Charge transfer with four strictly correlated electrons on 7 sites of a triangular lattice

A finite lattice model has four electrons, at most one per site. Along two unit vectors at 60°, the sites are A (1,0), B (2,0), C (0,1), D (1,1), E (2,1), F (0,2), G (1,2):

   A B
  C D E
   F G

The gate-screened pair energy 200(1/r − 1/√(r² + 9)) is rounded to w = 137, 58, 45 at squared distances r² = 1, 3, 4. For 0 ≤ x ≤ 0.9 the mean occupations are ρ = A 0.65, B 0.75, C 0.1 + x, D 0.45, E 1 − x, F 0.05 + x, G 1 − x. A plan is a mixture of configurations (lists of occupied sites) with these means, and V(x) is the least mean repulsion of any plan.

The pair energies are
    B   C   D   E   F   G
A 137 137 137  58  58  45
B      58 137 137  45  58
C         137  45 137  58
D             137 137 137
E                  58 137
F                     137

Lower bounds. For a potential u on the sites, let c be the least of repulsion minus summed u over the 35 configurations. Averaging over a plan gives V(x) ≥ c + Σ u_i ρ_i(x), a line of slope u_C + u_F − u_E − u_G. Each u below is optimal at the stated x, and a configuration that attains c is in brackets.
1. At x = 0, u = (79, 171, 0, 250, 171, 79, 171) has c = 651 − 671 = −20 (ABDG) and Σuρ = 638.05 − 263x, so V ≥ 618.05 − 263x.
2. At x = 0.9, u = (171, 79, 171, 250, 0, 171, 79) has c = 572 − 592 = −20 (ABCF) and Σuρ = 387.55 + 263x, so V ≥ 367.55 + 263x.
3. Lines 1 and 2 cross at x ≈ 0.48, where u = (26, 26, 13, 118, 13, 0, 0) has c = 493 − 65 = 428 (ABCG) and Σuρ = 103.8, so V ≥ 531.8.
4. Lines 1 and 3 cross at x ≈ 0.33, where u = (66, 79, 0, 171, 79, 0, 66) has c = 651 − 382 = 269 (ABDG) and Σuρ = 324.1 − 145x, so V ≥ 593.1 − 145x.
5. Lines 2 and 3 cross at x ≈ 0.62, where u = (79, 66, 79, 171, 0, 66, 0) has c = 493 − 224 = 269 (ABCG) and Σuρ = 189 + 145x, so V ≥ 458 + 145x.
6. Lines 1 and 4 cross at x ≈ 0.21, where u = (79, 158, 0, 237, 158, 66, 145) has c = 651 − 619 = 32 (ABDG) and Σuρ = 582.8 − 237x, so V ≥ 614.8 − 237x.
7. Lines 3 and 4 cross at x ≈ 0.42, where u = (79, 79, 13, 171, 66, 0, 53) has c = 493 − 224 = 269 (ABCG) and Σuρ = 307.85 − 106x, so V ≥ 576.85 − 106x.
8. Lines 3 and 5 cross at x ≈ 0.51, where u = (79, 79, 66, 171, 13, 53, 0) has c = 493 − 224 = 269 (ABCG) and Σuρ = 209.8 + 106x, so V ≥ 478.8 + 106x.
9. Lines 2 and 5 cross at x ≈ 0.77, where u = (158, 79, 158, 237, 0, 145, 66) has c = 572 − 540 = 32 (ABCF) and Σuρ = 357.65 + 237x, so V ≥ 389.65 + 237x.
10. Lines 4 and 6 cross at x ≈ 0.24, where u = (66, 132, 0, 224, 132, 53, 119) has c = 651 − 541 = 110 (ABDG) and Σuρ = 496.35 − 198x, so V ≥ 606.35 − 198x.
11. Lines 5 and 9 cross at x ≈ 0.74, where u = (92, 79, 92, 171, 0, 79, 0) has c = 572 − 342 = 230 (ABCF) and Σuρ = 209.15 + 171x, so V ≥ 439.15 + 171x.

Upper bounds. At both ends, and wherever the highest line changes, a plan attains it:
x = 0: 0.4 ABEG + 0.25 ADEG + 0.2 BDEG + 0.1 BCEG + 0.05 BEFG costs 0.4·572 + 0.25·651 + 0.2·743 + 0.1·493 + 0.05·572 = 618.05.
Lines 1 and 6, x = 3.25/26 = 0.125: 0.275 ABEG + 0.25 ADEG + 0.225 BCEG + 0.125 BDEF + 0.075 ABDG + 0.05 ABFG costs 0.275·572 + 0.25·651 + 0.225·493 + 0.125·651 + 0.075·651 + 0.05·480 = 585.175.
Lines 6 and 10, x = 8.45/39 = 13/60: 19/60 BCEG + 0.25 ADEG + 11/60 ABEF + 1/6 ABDG + 0.05 ABFG + 1/30 BDEF costs (19/60)·493 + 0.25·651 + (11/60)·493 + (1/6)·651 + 0.05·480 + (1/30)·651 = 563.45.
Lines 10 and 4, x = 13.25/53 = 0.25: 0.25 ABEF + 0.25 ADEG + 0.25 BCEG + 0.1 ABDG + 0.1 BCDG + 0.05 ABFG costs 0.25·493 + 0.25·651 + 0.25·493 + 0.1·651 + 0.1·585 + 0.05·480 = 556.85.
Lines 4 and 7, x = 16.25/39 = 5/12: 0.35 BCDG + 1/3 ABEF + 1/6 ACEG + 1/12 ADEF + 0.05 ABFG + 1/60 ABDG costs 0.35·585 + (1/3)·493 + (1/6)·480 + (1/12)·585 + 0.05·480 + (1/60)·651 = 31961/60.
Lines 7 and 3, x = 45.05/106 = 0.425: 0.35 BCDG + 0.325 ABEF + 0.15 ACEG + 0.1 ADEF + 0.05 ABFG + 0.025 ABCG costs 0.35·585 + 0.325·493 + 0.15·480 + 0.1·585 + 0.05·480 + 0.025·493 = 531.8.
Lines 3 and 8, x = 53/106 = 0.5: 0.25 ABCG + 0.25 ADEF + 0.2 BCDG + 0.15 BCEF + 0.1 ABEF + 0.05 ABFG costs 0.25·493 + 0.25·585 + 0.2·585 + 0.15·480 + 0.1·493 + 0.05·480 = 531.8.
Lines 8 and 5, x = 20.8/39 = 8/15: 17/60 ABCG + 0.25 ADEF + 13/60 BCEF + 2/15 BCDG + 1/15 ABDF + 0.05 ABFG costs (17/60)·493 + 0.25·585 + (13/60)·480 + (2/15)·585 + (1/15)·651 + 0.05·480 = 1606/3.
Lines 5 and 11, x = 18.85/26 = 0.725: 0.325 BCDF + 0.25 ACEF + 0.225 ABCG + 0.125 ABDF + 0.05 ABFG + 0.025 BCEF costs 0.325·651 + 0.25·493 + 0.225·493 + 0.125·651 + 0.05·480 + 0.025·480 = 563.125.
Lines 11 and 9, x = 49.5/66 = 0.75: 0.35 BCDF + 0.25 ACEF + 0.2 ABCG + 0.1 ABDF + 0.05 ABCF + 0.05 ABFG costs 0.35·651 + 0.25·493 + 0.2·493 + 0.1·651 + 0.05·572 + 0.05·480 = 567.4.
Lines 9 and 2, x = 22.1/26 = 0.85: 0.35 ABCF + 0.35 BCDF + 0.15 ACEF + 0.1 ACDG + 0.05 ABFG costs 0.35·572 + 0.35·651 + 0.15·493 + 0.1·651 + 0.05·480 = 591.1.
x = 0.9: 0.4 ABCF + 0.35 BCDF + 0.1 ACEF + 0.05 ACDF + 0.05 ACDG + 0.05 ACFG costs 0.4·572 + 0.35·651 + 0.1·493 + 0.05·743 + 0.05·651 + 0.05·572 = 604.25.
Mixing neighbouring plans attains it in between, so V is exact throughout. Its greatest sag below its end-to-end chord is 79.73, and relative to that the largest gap was 49% with 2 lines, 21% with 3 or 4, 2.8% with 5, 2.7% with 6 to 8, 0.94% with 9 and 0.58% with 10.

At a kink two potentials are optimal, so their difference stops a combination of counts n from fluctuating:
x | slope | in every optimal plan
0.125 | −263 → −237 | n(AC) − n(G) = 0
13/60 | −237 → −198 | 2n(C) + n(ADF) = 2
0.25 | −198 → −145 | n(AC) = 1
5/12 | −145 → −106 | n(AC) − n(EG) = 0
0.425 | −106 → 0 | n(CF) = 1
0.5 | 0 → 106 | n(EG) = 1
8/15 | 106 → 145 | n(CF) − n(BE) = 0
0.725 | 145 → 171 | n(DEG) = 1
0.75 | 171 → 237 | n(BE) = 1
0.85 | 237 → 263 | n(F) − n(BE) = 0
For any bias b between −106 and 0, V(x) − bx is least at x = 0.425.